Stability against breakup of an exciton on a neutral donor with hole mass 1 and electron mass 3

Four point charges move in continuous three-dimensional space, with H = Σ pᵢ²/2mᵢ + Σᵢ<ⱼ qᵢqⱼ/rᵢⱼ and ħ = 1. Particles 1 to 4 have charges +1, −1, −1, +1 and masses ∞, 3, 3, 1. E is the bottom of the spectrum, with identical particles symmetric in space. Labels such as 12 name groups of particles. Is there a bound state, and by how much?

All bounds are rounded outwards (lower ones down, upper ones up), with T and the required −V rounded up. Percentages come from the printed numbers and, except the first trial function's, are rounded down.

By the HVZ theorem the continuum starts at the lowest breakup into two fragments. A trial energy proves binding only against lower bounds on those. A fragment with no attraction counts as 0, and a pair with attraction −g/r and ν = 1/mᵢ + 1/mⱼ has −g²/(2ν). Triples are bounded below by a verified local energy (Barta) or by their pairs. Upper bounds come from Gaussians or from their own breakups. Rounded outwards:
12, 13: g = 1, ν = 1/3, energy −1.5
24, 34: g = 1, ν = 4/3, energy −0.375
123: [−1.59140, −1.58324], at least 5.5% below its pair 12
124, 134: [−1.50282, −1.50000], not shown to be below its pair 12
234: [−0.40201, −0.40026], at least 6.7% below its pair 24

The breakups, up to symmetry, are:
fragments | their charges | energy
12 + 34 | 0, 0 | −1.875
123 + 4 | −1, +1 | [−1.59140, −1.58324]
124 + 3 | +1, −1 | [−1.50282, −1.50000]
234 + 1 | −1, +1 | [−0.40201, −0.40026]
14 + 23 | +2, −2 | 0
The lowest is 12 + 34.

A first trial function is exp(−Σ aᵢⱼrᵢⱼ²), with a₁₂ = a₁₃ = 1.1, a₂₄ = a₃₄ = 0.074 and the rest zero. Its kinetic energy is (3/2)Σaν ≈ (3/2)(2 × 1.1 × 1/3 + 2 × 0.074 × 4/3) ≈ 1.396. Each ⟨1/r⟩ is √(8/(πΩ)), where Ω is the pair's resistance in a network of conductances aᵢⱼ: Ω₁₂ = Ω₁₃ = 0.8804, Ω₁₄ = 7.211, Ω₂₃ = 1.704, Ω₂₄ = Ω₃₄ = 7.183. The potential energy is −2 × 1.701 + 0.5943 + 1.222 − 2 × 0.5954 ≈ −2.777. The total, about −1.381, is 26% short of −1.87500.

Sums of such Gaussians, symmetrized and with every aᵢⱼ locally optimized as a random search adds terms, under a growing cap on their widths, give in ball arithmetic the upper bounds U. Margins are relative, and rounded down.
Gaussians | U | margin below −1.87500 | seconds
1 | −1.662 | −11.4% | 0.02
3 | −1.872 | −0.160% | 0.05
8 | −1.942 | 3.57% | 0.2
20 | −1.96554 | 4.82% | 0.8
60 | −1.97047 | 5.09% | 2.1
200 | −1.97082 | 5.11% | 10

U first passes −1.87500 with eight Gaussians. The system is bound, by at least 0.0958. A separate splitting of H into triples gives E ≥ −2.2067, so the binding energy is at most 0.332.

In the last trial state (⟨1/r⟩ is rounded so as to raise the energy, and ⟨r⟩ is uncertified):
pairs | qᵢqⱼ | ⟨1/r⟩ | ⟨r⟩ | ⟨r⟩ of the pair alone
12, 13 | −1 | 2.1015 | 0.849 | 0.500
14 | +1 | 0.63514 | 2.12 | –
23 | +1 | 0.99303 | 1.36 | –
24, 34 | −1 | 0.68332 | 2.10 | 2.00
Its potential energy is thus V ≤ −3.9414, and its kinetic energy is found to be T ≤ 2.5197/m₂ + 2.5197/m₃ + 0.29105/m₄. For other masses the same state, best dilated, gives E ≤ −V²/(4T). That proves binding if it's below each breakup whose fragments don't have opposite charges, since a 1/r tail binds any that do. For example:
change | T | E ≤ | those breakups ≥ | verdict
m₂ × 0.5 | 2.8108 | −1.3816 | −1.8000 (13 + 24) | undecided
m₂ × 0.9 | 2.0642 | −1.8814 | −1.8649 (13 + 24) | bound
m₂ × 1.1 | 1.8945 | −2.0499 | −2.0250 (12 + 34) | bound
m₂ × 2 | 1.5509 | −2.5041 | −3.3750 (12 + 34) | undecided
m₄ × 0.5 | 2.2619 | −1.7169 | −1.7143 (12 + 34) | bound
m₄ × 0.9 | 2.0032 | −1.9387 | −1.8462 (12 + 34) | bound
m₄ × 1.1 | 1.9444 | −1.9973 | −1.9025 (12 + 34) | bound
m₄ × 2 | 1.8254 | −2.1275 | −2.1000 (12 + 34) | bound
m₂ and m₃ × 0.5 | 3.6507 | −1.0638 | −1.0500 (12 + 34) | bound
m₂ and m₃ × 0.9 | 2.1575 | −1.8000 | −1.7149 (12 + 34) | bound
m₂ and m₃ × 1.1 | 1.8182 | −2.1359 | −2.0338 (12 + 34) | bound
m₂ and m₃ × 2 | 1.1310 | −3.4338 | −3.4286 (12 + 34) | bound
At the original masses it's enough that −V ≥ 3.8448 > √(4 × 1.9709 × 1.87500). The repulsions add up to at most 1.629 and can only raise thresholds, so they could all be 5.9% stronger.

Suppose that only one level of the trial state's symmetry lay below ρ = −1.87500, which isn't proved. With the state's variance of 0.0862 and ρ − U ≥ 0.0958, Temple's inequality would give E ≥ −1.970829 − 0.0862/0.0958 ≥ −2.871, no better than −2.2067. A further calculation, which weights the residual by the inverse kinetic energy (Lehmann and Goerisch), would give −1.971380. Without the hypothesis, this shows only that some level lies between that value and ρ.